A Landau-level droplet of four spin-polarized fermions at L = 25 with inverse-square repulsion: bounds from smaller clusters

Four spin-polarized fermions in the plane are restricted to one Landau level, with orbitals of angular momentum 0, 1, 2, … and total angular momentum L = 25, which leaves 94 states. A pair of relative angular momentum m (odd) has the energy V_m = 1/m, which is 1/r² in the lowest level, scaled. Bound the least interaction energy E.

Bounds are rounded outwards (lower ones down, upper ones up), the certificate's constant down, and the first term of each S(x) up. Gaps come from the printed numbers.

The energy is Σ V_m n_m, where n_m ≥ 0 is the mean number of pairs with that m, so conditions on the n_m bound it from below. The m of the 6 pairs sum to 4/2 times the part of L that isn't in the centre of mass, so Σ m n_m ≤ 4·25/2 = 50, a mean m ≤ 25/3. The optimum, on the convex hull of V_m, is n₇ = 2 and n₉ = 4, with V₇ = 1/7 and V₉ = 1/9, so E ≥ 2·(1/7) + 4·(1/9) → 0.73.

The guiding-centre structure factor at wave number √x is a mean square. Averaged over directions, that says S(x) = 2 exp(x/2) + Σ n_m L_m(x) ≥ 0, with Laguerre's L_m. With the first term rounded up, that optimum has S(0.4) ≈ 2.45 + 2·(−0.458) + 4·(−0.492) ≈ −0.4. Imposing it at 19 points up to x = 5 gives 0.79, at n₅ ≈ 0.0390, n₇ ≈ 5.15 and n₁₇ ≈ 0.808 (rounded afterwards). The rounded certificate is V_m ≥ 0.3273 − 0.0148 m + 0.177 L_m(0.4) for m = 1, 3, …, 25, so E ≥ 6·0.3273 − 0.0148·50 − 0.177·2.45 ≥ 0.79.

Clusters give another bound. Let e_k(M) be the least energy of k particles with angular momentum M. Any k of the four have the same energy per pair as the whole, and a mean internal M ≤ 25(k − 1)/3, so the lower convex hull of e_k over all M ≤ 25 bounds that energy. Only M near the mean are listed, but the hull also takes in the others, bounded by diagonalization or by the hull for k − 1.
k = 3, mean M ≤ 50/3: for M = 12 to 21, e₃ ≥ 0.55, 0.55, 0.5452, 0.4305, 0.4305, 0.4269, 0.3541, 0.3541, 0.3525, 0.3007. The hull rests on M = 15 and 18, so E ≥ (6/3)·[(4/9)·0.4305 + (5/9)·0.3541] ≥ 0.77.

From above, the best single configuration, in the orbitals 0, 7, 8, 10, has n₁, n₃, …, n₁₅ ≈ 0.45, 1.54, 1.59, 0.63, 0.31, 0.28, 0.31, 0.53 and, from all its unrounded n_m, E ≤ 1.51. Diagonalization gives 0.002, 1.32, 0.78, 0.72, 1.06, 0.87, 0.62, 0.40 and E ≤ 0.99.
bound | largest matrix | E ≥ | gap/0.99 | time
pairs | 1 | 0.73 | 26% | –
pairs and S(x) | 1 | 0.79 | 20% | 5 ms
k = 3 | 37 | 0.77 | 22% | 20 ms

For L = 22 to 27, the best of these methods, rerun at each L, put E in [0.90, 1.03], [0.86, 1.03], [0.82, 1.01], [0.79, 0.99], [0.76, 0.86], [0.73, 0.86].